Bounds from the relative motion of a pair: 4 spin-polarized electrons in a 3D trap at coupling 5

In the 3D continuum and in oscillator units, 4 spin-polarized electrons have H = Σ (pᵢ² + rᵢ²)/2 + Σ 5/rᵢⱼ, with six pairs. Bound the lowest energy E.

Final and intermediate bounds are rounded outwards (lower ones down, upper ones up), with their coefficients rounded in the safe direction. Gaps come from the printed bounds.

1. Hall and Post's identity. Σ pᵢ² = ((Σ pᵢ)² + Σ (pᵢ − pⱼ)²)/4, and the same holds for positions. So H is the centre of mass, at 3/2, plus 1/2 of a sum over pairs of h = −∇² + r²/4 + 10/r. All 6 pairs are odd in r.

2. The pair. If φu > 0 and Q = r(h − ε)(φu)/φ ≥ 0, then h ≥ ε at that angular momentum, by Barta's inequality. The polynomial u is the series solution of Q = 0, cut off and rounded down.
Odd pairs are lowest at ℓ = 1.
ε = 6.43, φ = r·exp(−0.165r²): Q = −ru″ − (4 − 0.66r²)u′ + (10 − 4.78r + 0.1411r³)u.
Then u = 1 + 2.5r gives Q ≥ 20.2r − 10.3r² + 0.141r³ + 0.352r⁴ ≥ r(r − 2.993)²(2.2480 + 0.352r), term by term.
ε = 6.58, φ = r·exp(−0.205r²): Q = −ru″ − (4 − 0.82r²)u′ + (10 − 4.53r + 0.0819r³)u.
Then u = 1 + 2.5r + 2.04r² gives Q ≥ 0.07r + 11.12r² − 5.814r³ + 0.2047r⁴ + 0.1670r⁵ ≥ r²(r − 3.023)²(1.2143 + 0.1670r), term by term.
ε = 6.670, φ = r·exp(−0.235r²): Q = −ru″ − (4 − 0.94r²)u′ + (10 − 4.32r + 0.0291r³)u.
Then u = 1 + 2.5r + 2.068r² + 0.6794r³ gives Q ≥ 0.0008r² + 1.7771r³ − 0.94635r⁴ + 0.060178r⁵ + 0.019770r⁶ ≥ r³(r − 3.11)²(0.1831 + 0.019770r), term by term.
The first polynomial gives E ≥ 3/2 + 3·6.43 = 20.79, and the last E ≥ 3/2 + 3·6.670 = 21.51.

3. A trial state. Fill the unit oscillator's orbitals, labelled by Cartesian quanta: (0,0,0) (1,0,0) (0,1,0) (0,0,1) for all spins parallel. The pair distribution follows from the form factors ⟨a|e^(ik·r)|b⟩, quoted without e^(−x/2), where x = k²/2. Each mode contributes the Laguerre polynomial Lₙ(y) on the diagonal, and the squared modulus (m!/n!)y^(n−m)[Lₘ^(n−m)(y)]² between m < n quanta, with y half the square of that component of k. The squared form factors between different orbitals average to x/3 for (0,0,0)(1,0,0), (0,0,0)(0,1,0), (0,0,0)(0,0,1); x²/15 for (1,0,0)(0,1,0), (1,0,0)(0,0,1), (0,1,0)(0,0,1).
Averaged over directions, the square of the diagonal form factors' sum is 16 − 8x + x².
Exchange removes the sum of all squared moduli, 4 + x².
Halving the rest, Σ⟨e^(ik·rᵢⱼ)⟩ = (6 − 4x)e^(−x). By Fourier transformation, xʲe^(−x) adds to ⟨rˢ⟩ the Gaussian's value times (−s/2)(1 − s/2)…(j − 1 − s/2).
In Σ⟨1/rᵢⱼ⟩ the powers of x count as 1, 1/2 times √(2/π), which gives (6 − 2)·√(2/π) ≤ 3.1916.
No particle can lose a quantum, so the centre of mass is in its ground state, and the relative motion has the oscillator energy 3 + 9/2 = 15/2, half of it kinetic.

4. The upper bound. Stretching only the relative coordinates by t gives ⟨H⟩ ≤ 3/2 + 15/(4t²) + 15t²/4 + 15.958/t. At t = 1.4, E ≤ 22.17.

Result: 21.51 ≤ E ≤ 22.17. Relative to the trial energy's rise above the free level, 22.17 − 9 = 13.17, the gaps are 10.5% (first polynomial) and 5.0% (last polynomial). The pair's numerical solution, which guided each ε, would raise 21.51 to 21.59 (uncertified).

Second case. 4 spin-polarized electrons have H = Σ (pᵢ² + rᵢ²)/2 + Σ 15/(2rᵢⱼ), with six pairs.

1. Hall and Post's identity. Σ pᵢ² = ((Σ pᵢ)² + Σ (pᵢ − pⱼ)²)/4, and the same holds for positions. So H is the centre of mass, at 3/2, plus 1/2 of a sum over pairs of h = −∇² + r²/4 + 15/r. All 6 pairs are odd in r.

2. The pair.
Odd pairs are lowest at ℓ = 1.
ε = 7.9, φ = r·exp(−0.115r²): Q = −ru″ − (4 − 0.46r²)u′ + (15 − 6.75r + 0.1971r³)u.
Then u = 1 + 3.7r gives Q ≥ 0.2 + 48.7r − 23.3r² + 0.197r³ + 0.729r⁴ ≥ r(r − 3.176)²(4.8276 + 0.729r), term by term.
ε = 8.13, φ = r·exp(−0.18r²): Q = −ru″ − (4 − 0.72r²)u′ + (15 − 6.33r + 0.1204r³)u.
Then u = 1 + 3.75r + 4.99r² gives Q ≥ 0.02r + 53.81r² − 24.29r³ + 0.4515r⁴ + 0.6007r⁵ ≥ r²(r − 3.43)²(4.572 + 0.6007r), term by term.
ε = 8.22, φ = r·exp(−0.2r²): Q = −ru″ − (4 − 0.8r²)u′ + (15 − 6.22r + 0.09r³)u.
Then u = 1 + 3.75r + 5.00r² + 3.03r³ gives Q ≥ 0.03r + 0.135r² + 22.44r³ − 11.24r⁴ + 0.45r⁵ + 0.2727r⁶ ≥ r³(r − 3.198)²(2.1941 + 0.2727r), term by term.
ε = 8.30, φ = r·exp(−0.23r²): Q = −ru″ − (4 − 0.92r²)u′ + (15 − 6r + 0.0384r³)u.
Then u = 1 + 3.75r + 5.02r² + 3.12r³ + 0.926r⁴ gives Q ≥ 0.05r + 0.09r² + 0.0272r³ + 3.925r⁴ − 1.956r⁵ + 0.1198r⁶ + 0.03555r⁷ ≥ r⁴(r − 3.31)²(0.3551 + 0.03555r), term by term.
The first polynomial gives E ≥ 3/2 + 3·7.9 = 25.2, and the last E ≥ 3/2 + 3·8.30 = 26.4.

3. A trial state. As in the last case.

4. The upper bound. Stretching only the relative coordinates by t gives ⟨H⟩ ≤ 3/2 + 15/(4t²) + 15t²/4 + 23.937/t. At t = 1.56, E ≤ 27.52.

Result: 26.4 ≤ E ≤ 27.52. Relative to the trial energy's rise above the free level, 27.52 − 9 = 18.52, the gaps are 12.5% (first polynomial) and 6.0% (last polynomial). The pair's numerical solution would raise 26.4 to 26.52 (uncertified).

Third case. 4 spin-polarized electrons have H = Σ (pᵢ² + rᵢ²)/2 + Σ 10/rᵢⱼ, with six pairs.

1. Hall and Post's identity. Σ pᵢ² = ((Σ pᵢ)² + Σ (pᵢ − pⱼ)²)/4, and the same holds for positions. So H is the centre of mass, at 3/2, plus 1/2 of a sum over pairs of h = −∇² + r²/4 + 20/r. All 6 pairs are odd in r.

2. The pair.
Odd pairs are lowest at ℓ = 1.
ε = 9.4, φ = r·exp(−0.12r²): Q = −ru″ − (4 − 0.48r²)u′ + (20 − 8.2r + 0.1924r³)u.
Then u = 1 + 5r gives Q ≥ 91.8r − 38.6r² + 0.192r³ + 0.962r⁴ ≥ r(r − 3.592)²(7.1030 + 0.962r), term by term.
ε = 9.63, φ = r·exp(−0.185r²): Q = −ru″ − (4 − 0.74r²)u′ + (20 − 7.78r + 0.1131r³)u.
Then u = 1 + 5r + 9.2r² + 8.2r³ gives Q ≥ 0.22r + 1.2r² + 106r³ − 45.1r⁴ + 1.04r⁵ + 0.927r⁶ ≥ r³(r − 3.671)²(7.8460 + 0.927r), term by term.
ε = 9.74, φ = r·exp(−0.21r²): Q = −ru″ − (4 − 0.84r²)u′ + (20 − 7.64r + 0.0736r³)u.
Then u = 1 + 5r + 9.236r² + 8.373r³ + 4.017r⁴ gives Q ≥ 0.006r² + 0.01104r³ + 37.838r⁴ − 16.513r⁵ + 0.61625r⁶ + 0.29565r⁷ ≥ r⁴(r − 3.68)²(2.792 + 0.29565r), term by term.
ε = 9.816, φ = r·exp(−0.245r²): Q = −ru″ − (4 − 0.98r²)u′ + (20 − 7.366r + 0.0099r³)u.
Then u = 1 + 5r + 9.26r² + 8.51r³ + 4.29r⁴ + 1.20r⁵ + 0.172r⁶ gives Q ≥ 0.034r + 0.09r² + 0.03034r³ + 0.1842r⁴ + 0.02033r⁵ + 0.5650r⁶ − 0.2132r⁷ + 0.01188r⁸ + 0.001702r⁹ ≥ r⁶(r − 4.542)²(0.027340 + 0.001702r), term by term.
The first polynomial gives E ≥ 3/2 + 3·9.4 = 29.7, and the last E ≥ 3/2 + 3·9.816 ≥ 30.94.

3. A trial state. As in the last case.

4. The upper bound. Stretching only the relative coordinates by t gives ⟨H⟩ ≤ 3/2 + 15/(4t²) + 15t²/4 + 31.916/t. At t = 1.7, E ≤ 32.41.

Result: 30.94 ≤ E ≤ 32.41. Relative to the trial energy's rise above the free level, 32.41 − 9 = 23.41, the gaps are 11.6% (first polynomial) and 6.3% (last polynomial). The pair's numerical solution would raise 30.94 to 30.99 (uncertified).